Bounds on the spread of a π₁ hole in thiazole

Thiazole, C₃H₃NS, is the planar ring S–CH–N–CH–CH, numbered 1 to 5 in that order. The ring atoms lie on a circle in the yz plane, with z pointing from its centre to S1 and numbers increasing from +z towards +y, and outside bonds are radial. It has S1–C2 = 1.73, C2–N3 = 1.31, N3–C4 = 1.35, C4–C5 = 1.39, C5–S1 = 1.71 and C–H = 1.09 Å. Ĥ is the Coulomb Hamiltonian of 6 π electrons (38 more are frozen) in 5 orbitals: π₁² π₂² π₃² of Hartree–Fock (RHF) in cc-pVDZ, and the 2 virtual π combinations closest to the STO-3G space. Its rounded integrals define a finite-basis problem, not the continuum one. Energies are in eV, with totals counted from E(RHF) = −567.303 Eh. The Fock levels are π₁ −15.25 (26% on N3), π₂ −10.48 (50% on S1), π₃ −9.26 (31% each on C4 and C5), π₄ 5.37 (36% on C2) and π₅ 9.04 (40% on C4). Percentages are uncertified weights of orbitals on atoms and, below, of vectors in excitations i → a of the RHF determinant (only the largest are listed).

ψ is the lowest of 50 ¹A′ states (in Cs). An electron is suddenly removed from π₁. Bound the probability F(t) that the ion is left less than t above ψ, from k Lanczos steps on the normalized hole state. Their diagonal and off-diagonal elements a_k and b_k are fixed by its first 2k energy moments (ψ comes from an untimed, verified diagonalization). Bounds are rounded outwards. Widths are taken from the printed bounds; other table entries, intermediate steps and diagnostics use unrounded values.

The π₁ spin orbital has occupation 0.9847, and its hole spreads over 75 ²A″ states with mean a₁ = 15.574, against Koopmans' 15.25. The variance, b₁² = 2.989², is 30% π₂ π₃ → π₄, 15% π₂² → π₅ and 14% π₂² → π₄. By Cantelli, F(12) ≤ 2.989²/(2.989² + 3.574²) ≈ 0.412 and F(24) ≥ 8.426²/(2.989² + 8.426²) ≈ 0.888.

With a₂ = 20.282 and b₂ = 5.971, the orthonormal polynomials at t = 18 are p₁ = 2.426/2.989 = 0.8116 and p₂ = (−2.282×0.8116 − 2.989)/5.971 = −0.8108. So a line at 18 can hold at most 1/(1 + 0.8116² + 0.8108²) ≈ 0.432. It does so when the Lanczos matrix is extended to 3×3 with the diagonal element 18 − 5.971×0.8116/(−0.8108) ≈ 24.0, which gives the rounded weights 0.5488 at 13.2, 0.4318 at 18 and 0.0194 at 28.6. By the Chebyshev–Markov–Stieltjes inequalities, its weight below t, without and with that line, encloses the true one: F(18) is in [0.548, 0.981]. No gap is needed.

The chain goes on with (a, b) = (33.5, 7.4), (32.5, 10.5), …, and 32 steps take 3 ms. The table bounds F(t), and its last row the most that any cell of a fine partition of the energy axis can hold:
t | k = 1 | k = 2 | k = 4 | k = 8 | k = 16 | k = 32
12 | [0, 0.412] | [0, 0.266] | [0, 0.041] | [0, 0.016] | [0, 0.002] | [0, 0.001]
14 | [0, 0.783] | [0, 0.782] | [0.106, 0.713] | [0.328, 0.685] | [0.643, 0.665] | [0.662, 0.663]
15 | [0, 0.965] | [0.037, 0.910] | [0.489, 0.734] | [0.615, 0.691] | [0.660, 0.667] | [0.662, 0.663]
16 | [0.019, 1] | [0.221, 0.945] | [0.587, 0.760] | [0.648, 0.701] | [0.661, 0.677] | [0.662, 0.663]
17 | [0.185, 1] | [0.412, 0.966] | [0.623, 0.804] | [0.658, 0.724] | [0.664, 0.705] | [0.674, 0.677]
18 | [0.397, 1] | [0.548, 0.981] | [0.643, 0.883] | [0.664, 0.794] | [0.677, 0.737] | [0.689, 0.712]
20 | [0.686, 1] | [0.713, 0.998] | [0.737, 0.996] | [0.809, 0.989] | [0.890, 0.981] | [0.968, 0.974]
24 | [0.888, 1] | [0.904, 1] | [0.966, 0.999] | [0.974, 0.998] | [0.980, 0.996] | [0.985, 0.993]
any one line | ≤ 1 | ≤ 0.89 | ≤ 0.70 | ≤ 0.68 | ≤ 0.67 | ≤ 0.67

Diagonalization (uncertified) finds the main lines 0.66 at 13.62 (64% π₁ hole), 0.023 at 18.01 (30% π₃² → π₅), 0.049 at 18.80 (25% π₂ π₃ → π₄) and 0.21 at 19.42 (19% π₁ hole). By k = 32, at least 33% of the π₁ hole is provably outside its strongest line.

For each hole, the same bounds on F at a window's two ends bound the weight in it:
hole | occupation | a₁ | b₁ | k | heaviest Ritz line | window | weight in it
π₁ | 0.985 | 15.57 | 2.99 | 32 | 0.661 at 13.62 | 12 to 16 | [0.661, 0.662]
π₂ | 0.983 | 10.82 | 3.13 | 32 | 0.909 at 10.04 | 8 to 12 | [0.929, 0.930]
π₃ | 0.967 | 9.91 | 2.60 | 32 | 0.924 at 9.28 | 7 to 11 | [0.936, 0.937]